Ground-state phase diagram of the 3-state Potts model on the edge-decorated honeycomb lattice

The infinite edge-decorated honeycomb lattice has sites (2,0), (0,2) of type A and (3,0), (1,1), (0,3) of type B, repeated with periods (2,2) and (−2,4), with metric R² = x² + xy + y². Each site has one of 3 colours s, and H = Σ J δ(sᵢ, sⱼ), counting each pair once, with couplings labelled by symmetry class.

class | R² | example | pairs per site
1 | 1 | (2,0) to (1,1), A–B | 6/5
2 | 3 | (3,0) to (1,1), B–B | 6/5
3 | 4 | (2,0) to (0,2), A–A | 3/5

Bound the ground-state energy per site, E₀, for all real J₁, J₂ and J₃.

With spatial averages P = ⟨δ(sᵢ, sⱼ)⟩, the energy per site is E = (6/5)J₁P₁ + (6/5)J₂P₂ + (3/5)J₃P₃. An inequality that holds in every state of a small cluster can be averaged over all the cluster's symmetry images. That makes it a linear constraint on these moments in any configuration, periodic or not. Below, a, b, c, … are the values on a cluster's sites, in order, and brackets give the classes of their pairs.

On the straight row a (2,0), b (1,1), c (0,2) [ab, bc in class 1; ac in 3], weights 1, −1, 1 give ⟨Σ N²⟩ = 3 − 4P₁ + 2P₃ ≥ 1, or L₁ = 1 − 2P₁ + P₃ ≥ 0. Here N is the total weight of the sites of one colour, and 3 integers with a given sum have the least Σ N² when as equal as possible.
On the triangle a (2,0), b (3,0), c (1,1) [ab, ac in 1; bc in 2], weights −1, 1, 1 give ⟨Σ N²⟩ = 3 − 4P₁ + 2P₂ ≥ 1, or L₂ = 1 − 2P₁ + P₂ ≥ 0.
On the centred triangle a (2,−1), b (2,0), c (3,0), d (1,1) [ab, bc, bd in 1; ac, ad, cd in 2], unit weights give ⟨Σ N²⟩ = 4 + 6P₁ + 6P₂ ≥ 4+1+1, or L₃ = −1 + 3P₁ + 3P₂ ≥ 0.
On the sites of L₃, weights 1, −1, 1, 1 give ⟨Σ N²⟩ = 4 − 6P₁ + 6P₂ ≥ 1+1, or L₄ = 1 − 3P₁ + 3P₂ ≥ 0.

These, with the obvious P₁ ≥ 0, 1 − P₂ ≥ 0, P₃ ≥ 0 and 1 − P₃ ≥ 0, enclose a polytope with 11 vertices. As E is linear, its least value at a vertex bounds E₀ from below.

vertex | k with Lₖ = 0 | P₁ | P₂ | P₃ | E
I | 1, 2 | 1 | 1 | 1 | (6J₁ + 6J₂ + 3J₃)/5
II | 2, 4 | 2/3 | 1/3 | 1 | (4J₁ + 2J₂ + 3J₃)/5
III | 1 | 1/2 | 1 | 0 | (3J₁ + 6J₂)/5
IV | 3, 4 | 1/3 | 0 | 1 | (2J₁ + 3J₃)/5
V | 3, 4 | 1/3 | 0 | 0 | 2J₁/5
VI | – | 0 | 1 | 1 | (6J₂ + 3J₃)/5
VII | – | 0 | 1 | 0 | 6J₂/5
VIII | 3 | 0 | 1/3 | 1 | (2J₂ + 3J₃)/5
IX | 1, 2, 4 | 2/3 | 1/3 | 1/3 | (4J₁ + 2J₂ + J₃)/5
X | 1, 4 | 1/2 | 1/6 | 0 | (3J₁ + J₂)/5
XI | 3 | 0 | 1/3 | 0 | 2J₂/5

Periodic structures realize these:
I: colour 1 everywhere.
II: colour 1 where x + 2y ≡ 0 mod 6; otherwise colour 2 (5-site cell).
III: colour 1 where x − y ≡ 2 mod 3; otherwise colour 2 (5-site cell).
IV: colour 1 at (0,3); colour 2 at (3,0); otherwise colour 3, with periods (2,2), (−2,4) (5-site cell).
V: colour 1 at (0,3); colour 2 at (1,1), (0,2); otherwise colour 3, with periods (2,2), (−2,4) (5-site cell).
VI: colour 1 on type A and colour 2 on type B.
VII: colour 1 where x − y ≡ 1 mod 3; colour 2 for 2; otherwise colour 3 (5-site cell).
VIII: colour 1 where x + 2y ≡ 0 mod 6; colour 2 for 2, 4; otherwise colour 3 (5-site cell).
IX: colour 1 at (1,1), (0,2), (0,3); colour 2 at (0,4), (1,4), (1,7); otherwise colour 3, with periods (2,2), (6,−6) (10-site cell).
X: colour 1 at (2,0), (3,0), (1,1); colour 2 at (0,4), (1,4), (1,7); otherwise colour 3, with periods (2,2), (6,−6) (10-site cell).
XI: colour 1 where x − y ≡ 0, 4, 5 mod 9; colour 2 for 3, 7, 8; otherwise colour 3 (15-site cell).

As all 11 are realized, the bound is always exact. A realized vertex is a ground state wherever no adjacent vertex (in brackets) is lower, for example:
V: J₃ ≥ 0 (IV), J₁ + J₂ ≥ 0 (X), J₂ ≥ J₁ (XI).
VI: J₁ ≥ 0 (I), J₃ ≤ 0 (VII), J₂ ≤ 0 (VIII).
VII: J₁ ≥ 0 (III), J₃ ≥ 0 (VI), J₂ ≤ 0 (XI).
VIII: J₁ ≥ J₂ (IV), J₂ ≥ 0 (VI), J₃ ≤ 0 (XI).
IX: J₁ + 2J₂ + J₃ ≥ 0 (I), J₃ ≥ 0 (II), J₁ + J₂ + J₃ ≤ 0 (X).
X: J₂ ≥ 0 (III), J₁ + J₂ ≤ 0 (V), J₁ + J₂ + J₃ ≥ 0 (IX).
XI: J₁ ≥ J₂ (V), J₂ ≥ 0 (VII), J₃ ≥ 0 (VIII).

The last table starts from the box in which each moment has its own range, and admits the Lₖ by cluster size. It counts the region's vertices and those that a structure realizes. The searches whose results were kept took 0.2 s.

inequalities | vertices | realized | relative volume
none | 8 | 3 | 1.71
up to 3 sites | 8 | 4 | 1.14
up to 4 sites | 11 | 11 | 1.00